A Delsarte–Yudin test of orthogonal simplices with 3 and 5 vertices as a ground state of 1/(r² + 1)² on S⁵

N = 8 classical particles lie on the unit sphere in ℝ⁶, and r is the chord between two. The energy E sums 1/(r² + 1)² over all 28 pairs, and E₀ is its minimum. The candidate is the vertices of regular simplices of 3 and 5 points, centred at 0 in mutually orthogonal subspaces.

Bounds are rounded outwards (lower ones down, upper ones up). Unlike other decimals, differences from a bound (also as percentages) use its printed value, and shares of the slack are rounded so that they add up.

The simplices contain 3 pairs with inner product −1/2 and 10 pairs with inner product −1/4, and the other 15 pairs are orthogonal.

With t = x·y = 1 − r²/2, a pair has f(t) = 1/(3 − 2t)². The zonal polynomials of S⁵ are P₁ = t, P₂ = (6t² − 1)/5, P₃ = (8t³ − 3t)/5, P₄ = (80t⁴ − 48t² + 3)/35, P₅ = (24t⁵ − 20t³ + 3t)/7, … Decimals are calculated from unrounded values, and then rounded.
t | partners n (mean) | f | P₂ | P₃ | P₄ | P₅
−1/2 | 3/4 | 1/16 | 1/10 | 1/10 | −4/35 | 1/28
−1/4 | 5/2 | 4/49 | −1/8 | 1/8 | 1/112 | −59/896
0 | 15/4 | 1/9 | −1/5 | 0 | 3/35 | 0
So E/N = ½ Σ n f = 6281/18816. The candidate's structure factors S_k = 1 + Σ n P_k are S₁ = 0, S₂ = 1/80, S₃ = 111/80, S₄ = 1409/1120, S₅ = 1545/1792, so it's a 1-design. Any configuration's S_k are sums of squares, and for h = Σ c_k P_k,
2E/N = 8c₀ − h(1) + Σ n (f − h) + Σ_(k≥1) c_k S_k.
A bound needs h ≤ f and c₁, c₂, … ≥ 0.

Interpolating f at its own −1/2, −1/2, −1/4, −1/4, 0, 0 gives Newton coefficients 1/16, 1/16, 11/196, 15/343, 118/3087, 292/9261, and h = 20905/148176 + (59735/296352) P₁ + (24581/148176) P₂ + (84995/889056) P₃ + (11/294) P₄ + (73/7938) P₅. It proves E₀/N ≥ 0.23895, and misses the candidate by (c₂S₂ + c₃S₃ + c₄S₄ + c₅S₅)/2 ≈ 0.0949.

In an ideal 2-design, the 7 partners would have Σt = −1, Σt² = 1/3. Radau quadrature puts them at −1 and the root of 9t + 1, with weights 0.25, 6.75. The divided differences of f at −1, −1/9, −1/9 are
order 0: 1/25, 81/841, 81/841
order 1: 1332/21025, 2916/24389
order 2: 38556/609725
Newton's products expand as
t + 1 = 1 + P₁
(t + 1)(t + 1/9) = 5/18 + (10/9) P₁ + (5/6) P₂
So h = 73727/609725 + (81468/609725) P₁ + (6426/121945) P₂. The slack f − h = (324/609725)(t + 1)(t + 1/9)²(251 − 119t)/(3/2 − t)² is nonnegative on [−1, 1). Hence E₀/N ≥ (8c₀ − h(1))/2 = (8 × 73727/609725 − 7493/24389)/2, and
0.33005 ≤ E₀/N ≤ 0.33382.

These bounds differ by 0.00377, which is 2.1% of the 0.177 saved over random positions. Of the slack, 31.2% comes from t = −1/2, 23.5% from t = −1/4, 36.5% from t = 0 and 8.8% from S₂. The candidate is not a ground state: numerical descent reaches a verified E/N ≤ 0.333793, which is below the candidate's E/N by 1.9×10⁻⁵, or 0.50% of the gap. So 0.33005 ≤ E₀/N ≤ 0.333793.

Lower degrees give 0.3241 (degree 1, contacts at −0.143).